The mean radius and mean inverse square radius of a donor at the centre of a harmonic dot, for l = 0

One particle moves in the 3D continuum with H = −½∇² + V, where V = −1/r + 2r². Its lowest state with angular momentum l = 0 is ψ, with energy E₀. Enclose the mean radius ⟨r⟩ and the mean inverse square radius ⟨1/r²⟩, using trial functions that are exp(−κr) times a polynomial of n terms. Bounds are rounded outwards. Widths are taken from the printed bounds; other table entries, intermediate steps and diagnostics use unrounded values.

The bound τ is rounded up, except where it multiplies another number. The table's energies E and the margin after “within” are rounded up too.

As r² is convex in 1/r, it lies above its tangent at r = 1, 3 − 2/r. So V ≥ 6 − 5/r, and the second l = 0 level is at least β = 6 − 5²/8 = 23/8 = 2.875.

Take the radial trial function φ = (1 + 2r)g, with g = exp(−3r). Averages over the density g²r² are [rᵏ] = (k + 2)!/(2×6ᵏ). Hφ = hg, with h = 11/2 − 9r + 2r² + 4r³. The squared norm is 1 + 2 + 4/3 = 13/3, while [(1 + 2r)h] = 11/2 + 1 − 16/3 + 20/9 + 20/9 = 101/18 ≈ 5.61111 and [h²] = 121/4 − 99/2 + 103/3 + 20/9 − 170/9 + 140/27 + 560/81 = 3407/324 ≈ 10.5154. So E ≈ 1.2949, which before rounding leaves the variance σ² ≈ 0.74995. By Temple and Eckart, φ's angle to ψ has tan θ ≤ τ = σ/(β − E) = 0.86599/1.5801 ≈ 0.5481.

A small angle alone does not bound an unbounded A. But expanding ⟨ψ|A|φ⟩ about either state shows that their means differ by at most τ(Δ + Δ_ψ), where Δ and Δ_ψ are the standard deviations of A in φ and ψ. For A = r, φ has ⟨A⟩ = 53/78 ≈ 0.6795 and ⟨A²⟩ = 23/39, so Δ = 0.3578. The gap limits ψ's spread: Aψ's excited part has the energy ½⟨A′²⟩, so Δ_ψ² ≤ ⟨A′²⟩/(2(β − E)) ≤ 0.5626². So ⟨A⟩ ≤ 0.6795 + 0.5481×(0.3578 + 0.5626) ≈ 1.184. From below, A ≥ 0 is enough (Weinhold): ⟨A⟩ ≥ ⟨ψ|A|φ⟩²/0.6795 ≥ (0.6795 − 0.5481×0.3578)²/(0.6795(1 + τ²)) ≈ 0.2644.

For A = 1/r², whose variance diverges, Hardy's inequality for l = 0 gives A ≤ 8T. For l = 0, the kinetic energy T obeys T/2 − 1/r ≥ −1, so T ≤ 2(H + 1). The error δ = φ − ψ cos θ has ‖δ‖² ≤ τ²/(1 + τ²) = 0.231 and, by Temple, ⟨δ|H − E₀|δ⟩ = E − E₀ ≤ σ²/(β − E) = 0.475. So ⟨δ|T|δ⟩ ≤ 2(0.475 + 0.231×2.295) ≈ 2.1. In φ, ⟨A⟩ = 102/13 ≈ 7.846, and since √⟨A⟩ is a norm, cos θ √⟨A⟩ in ψ is within 4.01 of 2.801. That gives [0.0, 60.4].

Each row takes the round κ with the least τ, in a range set by a numerical estimate of ⟨r⟩, with round coefficients up to n = 2 and Ritz vectors beyond, all evaluated in exact rationals. The times leave out the search:
n | κ | ms | E | σ | τ | ⟨r⟩ in φ | in ψ | ⟨1/r²⟩ in φ | in ψ
1 | 2 | 0.3 | 1.50000 | 2.09 | 1.53 | 0.7500 | [0.00, 2.33] | 8.000 | [0, 455]
2 | 3 | 0.4 | 1.29488 | 0.866 | 0.549 | 0.6795 | [0.26, 1.19] | 7.846 | [0.0, 60.4]
3 | 4 | 1 | 1.23538 | 0.445 | 0.272 | 0.6812 | [0.478, 0.921] | 6.826 | [0.2, 23.8]
4 | 3 | 1 | 1.23053 | 0.388 | 0.237 | 0.6786 | [0.506, 0.885] | 6.778 | [0.5, 20.8]
6 | 10/3 | 3 | 1.22399 | 0.0855 | 0.0518 | 0.6753 | [0.641, 0.721] | 6.804 | [4.84, 9.13]
8 | 6 | 4 | 1.22371 | 0.0124 | 0.00749 | 0.6751 | [0.670, 0.682] | 6.800 | [6.49, 7.12]
12 | 7 | 7 | 1.22371 | 0.000785 | 0.000476 | 0.67507 | [0.67476, 0.67548] | 6.800 | [6.780, 6.820]

The last intervals are 0.11% and 0.59% of their middles wide. Finite differences (uncertified) give ⟨r⟩ = 0.6751 and ⟨1/r²⟩ = 6.800, and the rest of the spectrum from 5.61, so β keeps 38% of the gap. The worked φ's true tan θ is 0.089, against 0.55. For ⟨r⟩, the true Δ_ψ is 0.313, against the last row's bound of 0.551.